Three Coulomb attractions of strengths 6, 3 and 2 between masses 1, 4 and 12

In the 3D continuum (ħ = 1), three particles with masses 1, 4 and 12 have
H = p₁²/2 + p₂²/8 + p₃²/24 − 6/r₁₂ − 3/r₁₃ − 2/r₂₃.
E is the bottom of the spectrum at zero total momentum.

Final and intermediate bounds are rounded outwards (lower ones down, upper ones up), with their coefficients rounded in the safe direction and the minima after the result to the nearest. Gaps come from the printed bounds.

1. Pairs. If the momentum k is conjugate to a separation r, then ak² − g/r is a hydrogen atom, so at least −g²/(4a). A sum of such terms is at least the sum of their minima. If each particle splits its kinetic energy equally among its pairs, they get a = 5/16, 13/48, 1/12, and E ≥ −(36/(5/16) + 9/(13/48) + 4/(1/12))/4 = −3192/65 ≥ −49.11.

2. Pairs at zero total momentum. Each of these momenta is conjugate to its pair's separation, and is squared using p₁ + p₂ + p₃ = 0:
k₁₂ = 3p₁/4 − p₂/4, k₁₂² = 3p₁²/4 + p₂²/4 − 3p₃²/16
k₁₃ = 0.7p₁ − 0.3p₃, k₁₃² = 0.7p₁² − 0.21p₂² + 0.3p₃²
k₂₃ = p₂/2 − p₃/2, k₂₃² = −p₁²/4 + p₂²/2 + p₃²/2
The kinetic energy is at least 10k₁₂²/21 + 25k₁₃²/102 + 41k₂₃²/357, term by term:
p₁²: (3/4)(10/21) + 0.7·(25/102) − (1/4)(41/357) = 1/2
p₂²: (1/4)(10/21) − 0.21·(25/102) + (1/2)(41/357) = 1/8
p₃²: −(3/16)(10/21) + 0.3·(25/102) + (1/2)(41/357) = 1/24
So E ≥ −(36/(10/21) + 9/(25/102) + 4/(41/357))/4 ≥ −36.79.

3. Local energy. The positive ψ = exp(−4.8r₁₂ − 36r₁₃/13 − 6r₂₃) cancels every 1/r, and by Barta's inequality E is at least the least value of
Hψ/ψ = −14.4 − 54/13 − 6 − (864/65)·cos θ₁ − 7.2·cos θ₂ − (18/13)·cos θ₃,
where θᵢ is the triangle's angle at i. With unit vectors eᵢ along the opposite sides, taken round the triangle, Σ wᵢ cos θᵢ = w₁w₂w₃(Σ 1/wᵢ² − |Σ eᵢ/wᵢ|²)/2. Here that vector's length is at least 13/18 − 65/864 − 5/36 ≥ 0, so the cosine terms are largest on a line with particle 3 in the middle, where they give 864/65 + 7.2 − 18/13 = 1242/65. So E ≥ −43.67.

4. A trial state. Any state's mean energy bounds E from above. Put r₁₂ = x + y, r₁₃ = x + z, r₂₃ = y + z, with volume r₁₂r₁₃r₂₃ dx dy dz. For the weight exp(−αx − βy − γz), let Π = αβγ. In units of 1/Π³, the overlap (the integral of 1) is 2(α + β + γ)(αβ + αγ + βγ) − 4Π, and the integral of 1/r₁₂ is 2α²β² + (α + β + γ)Π. By parts, ψ = e^(−F) has ⟨p²⟩ = ⟨∇²F⟩/2. Take ψ = exp(−3r₁₂/2 − r₁₃ − 5r₂₃/2).
ψ² has (α, β, γ) = (5, 8, 7), Π = 280 and overlap 2·20·131 − 4·280 = 4120. 1/r₁₂ gives 2·40² + 5600 = 8800, 1/r₁₃ gives 2·35² + 5600 = 8050 and 1/r₂₃ gives 2·56² + 5600 = 11872.
Then p₁² gives (3/2)·8800 + 8050 = 21250, p₂² gives (3/2)·8800 + (5/2)·11872 = 42880 and p₃² gives 8050 + (5/2)·11872 = 37730. The kinetic energy is (1/2)·21250 + (1/8)·42880 + (1/24)·37730 = 210685/12 and the net attraction is 6·8800 + 3·8050 + 2·11872 = 100694.
Multiplying the exponents by λ gives ⟨H⟩ ≤ 4.2615λ² − 24.440λ. At λ ≈ 2.868, E ≤ −24.440²/(4·4.2615) ≤ −35.04.

Result: −36.79 ≤ E ≤ −35.04. Relative to the trial state's total binding, 35.04, the gaps are 40.2% (equal shares), 5.0% (tuned shares) and 24.6% (local energy). A large basis gives −35.22 (uncertified), 1.57 above the lower bound and 0.18 below the upper.

Since ⟨k²⟩ ≥ ⟨1/r⟩², step 2 also shows that the true ground state has Σ a(⟨1/r⟩ − g/(2a))² ≤ 36.79 − 35.04 = 1.75. Hence
⟨1/r₁₂⟩ lies within √(1.75/(10/21)) of 6/(2·(10/21)), so between 4.38 and 8.22; the trial state has 6.13.
⟨1/r₁₃⟩ lies within √(1.75/(25/102)) of 3/(2·(25/102)), so between 3.44 and 8.80; the trial state has 5.60.
⟨1/r₂₃⟩ lies within √(1.75/(41/357)) of 2/(2·(41/357)), so between 4.80 and 12.62; the trial state has 8.26.

Second case. Three particles with masses 1, 4 and 12 have
H = p₁²/2 + p₂²/8 + p₃²/24 − 6/r₁₂ − 4/r₁₃ − 1/r₂₃.

1. Pairs. If each particle splits its kinetic energy equally among its pairs, they get a = 5/16, 13/48, 1/12, and E ≥ −(36/(5/16) + 16/(13/48) + 1/(1/12))/4 = −3027/65 ≥ −46.57.

2. Pairs at zero total momentum.
k₁₂ = 0.65p₁ − 0.35p₂, k₁₂² = 0.65p₁² + 0.35p₂² − 0.2275p₃²
k₁₃ = 5p₁/8 − 3p₃/8, k₁₃² = 5p₁²/8 − 15p₂²/64 + 3p₃²/8
k₂₃ = p₂/2 − p₃/2, k₂₃² = −p₁²/4 + p₂²/2 + p₃²/2
The kinetic energy is at least 0.483k₁₂² + 0.321k₁₃² + 0.0623k₂₃², term by term:
p₁²: 0.65·0.483 + (5/8)·0.321 − (1/4)·0.0623 ≤ 1/2
p₂²: 0.35·0.483 − (15/64)·0.321 + (1/2)·0.0623 ≤ 1/8
p₃²: −0.2275·0.483 + (3/8)·0.321 + (1/2)·0.0623 ≤ 1/24
So E ≥ −(36/0.483 + 16/0.321 + 1/0.0623)/4 ≥ −35.11.

3. Local energy. The positive ψ = exp(−4.8r₁₂ − 48r₁₃/13 − 3r₂₃) cancels every 1/r, and by Barta's inequality E is at least the least value of
Hψ/ψ = −14.4 − 96/13 − 3/2 − (1152/65)·cos θ₁ − 3.6·cos θ₂ − (12/13)·cos θ₃,
where θᵢ is the triangle's angle at i. With unit vectors eᵢ along the opposite sides, taken round the triangle, Σ wᵢ cos θᵢ = w₁w₂w₃(Σ 1/wᵢ² − |Σ eᵢ/wᵢ|²)/2. Here that vector's length is at least 13/12 − 65/1152 − 5/18 ≥ 0, so the cosine terms are largest on a line with particle 3 in the middle, where they give 1152/65 + 3.6 − 12/13 = 20.4. So E ≥ −43.69.

4. A trial state. Take ψ = exp(−3r₁₂ − 5r₁₃/2 − 4r₂₃).
ψ² has (α, β, γ) = (11, 14, 13), Π = 2002 and overlap 2·38·479 − 4·2002 = 28396. 1/r₁₂ gives 2·154² + 76076 = 123508, 1/r₁₃ gives 2·143² + 76076 = 116974 and 1/r₂₃ gives 2·182² + 76076 = 142324.
Then p₁² gives 3·123508 + (5/2)·116974 = 662959, p₂² gives 3·123508 + 4·142324 = 939820 and p₃² gives (5/2)·116974 + 4·142324 = 861731. The kinetic energy is (1/2)·662959 + (1/8)·939820 + (1/24)·861731 = 11636699/24 and the net attraction is 6·123508 + 4·116974 + 142324 = 1351268.
Multiplying the exponents by λ gives ⟨H⟩ ≤ 17.076λ² − 47.586λ. At λ ≈ 1.393, E ≤ −47.586²/(4·17.076) ≤ −33.15.

Result: −35.11 ≤ E ≤ −33.15. Relative to the trial state's total binding, 33.15, the gaps are 40.5% (equal shares), 5.9% (tuned shares) and 31.8% (local energy). A large basis gives −33.45 (uncertified).

In the trial state at λ = 1.393, ⟨p₁²⟩ ≈ 45.303, ⟨p₂²⟩ ≈ 64.223 and ⟨p₃²⟩ ≈ 58.887. The pair terms of step 2 then average:
12: 0.483·38.528 − 6·6.0588 ≈ −17.74, against the minimum −18.63
13: 0.321·35.345 − 4·5.7383 ≈ −11.61, against the minimum −12.46
23: 0.0623·50.229 − 6.9819 ≈ −3.85, against the minimum −4.01

Third case. Three particles with masses 1, 4 and 12 have
H = p₁²/2 + p₂²/8 + p₃²/24 − 6/r₁₂ − 6/r₁₃ − 1/r₂₃.

1. Pairs. If each particle splits its kinetic energy equally among its pairs, they get a = 5/16, 13/48, 1/12, and E ≥ −(36/(5/16) + 36/(13/48) + 1/(1/12))/4 = −4227/65 ≥ −65.04.

2. Pairs at zero total momentum.
k₁₂ = 0.6p₁ − 0.4p₂, k₁₂² = 0.6p₁² + 0.4p₂² − 0.24p₃²
k₁₃ = 0.68p₁ − 0.32p₃, k₁₃² = 0.68p₁² − 0.2176p₂² + 0.32p₃²
k₂₃ = 2p₂/3 − p₃/3, k₂₃² = −2p₁²/9 + 2p₂²/3 + p₃²/3
The kinetic energy is at least 0.421k₁₂² + 0.383k₁₃² + 0.0599k₂₃², term by term:
p₁²: 0.6·0.421 + 0.68·0.383 − (2/9)·0.0599 ≤ 1/2
p₂²: 0.4·0.421 − 0.2176·0.383 + (2/3)·0.0599 ≤ 1/8
p₃²: −0.24·0.421 + 0.32·0.383 + (1/3)·0.0599 ≤ 1/24
So E ≥ −(36/0.421 + 36/0.383 + 1/0.0599)/4 ≥ −49.05.

3. Local energy. The positive ψ = exp(−4.8r₁₂ − 72r₁₃/13 − 3r₂₃) cancels every 1/r, and by Barta's inequality E is at least the least value of
Hψ/ψ = −14.4 − 216/13 − 3/2 − (1728/65)·cos θ₁ − 3.6·cos θ₂ − (18/13)·cos θ₃,
where θᵢ is the triangle's angle at i. With unit vectors eᵢ along the opposite sides, taken round the triangle, Σ wᵢ cos θᵢ = w₁w₂w₃(Σ 1/wᵢ² − |Σ eᵢ/wᵢ|²)/2. Here that vector's length is at least 13/18 − 65/1728 − 5/18 ≥ 0, so the cosine terms are largest on a line with particle 3 in the middle, where they give 1728/65 + 3.6 − 18/13 = 28.8. So E ≥ −61.32.

4. A trial state. Take ψ = exp(−3r₁₂/2 − 2r₁₃ − 5r₂₃/2).
ψ² has (α, β, γ) = (7, 8, 9), Π = 504 and overlap 2·24·191 − 4·504 = 7152. 1/r₁₂ gives 2·56² + 12096 = 18368, 1/r₁₃ gives 2·63² + 12096 = 20034 and 1/r₂₃ gives 2·72² + 12096 = 22464.
Then p₁² gives (3/2)·18368 + 2·20034 = 67620, p₂² gives (3/2)·18368 + (5/2)·22464 = 83712 and p₃² gives 2·20034 + (5/2)·22464 = 96228. The kinetic energy is (1/2)·67620 + (1/8)·83712 + (1/24)·96228 = 96567/2 and the net attraction is 6·18368 + 6·20034 + 22464 = 252876.
Multiplying the exponents by λ gives ⟨H⟩ ≤ 6.7511λ² − 35.357λ. At λ ≈ 2.619, E ≤ −35.357²/(4·6.7511) ≤ −46.29.

Result: −49.05 ≤ E ≤ −46.29. Relative to the trial state's total binding, 46.29, the gaps are 40.5% (equal shares), 6.0% (tuned shares) and 32.5% (local energy). A large basis gives −46.75 (uncertified).

In the trial state at λ = 2.619, ⟨p₁²⟩ ≈ 64.851, ⟨p₂²⟩ ≈ 80.284 and ⟨p₃²⟩ ≈ 92.288. The pair terms of step 2 then average:
12: 0.421·48.875 − 6·6.7262 ≈ −19.78, against the minimum −21.38
13: 0.383·56.161 − 6·7.3363 ≈ −22.51, against the minimum −23.50
23: 0.0599·69.874 − 8.2261 ≈ −4.04, against the minimum −4.17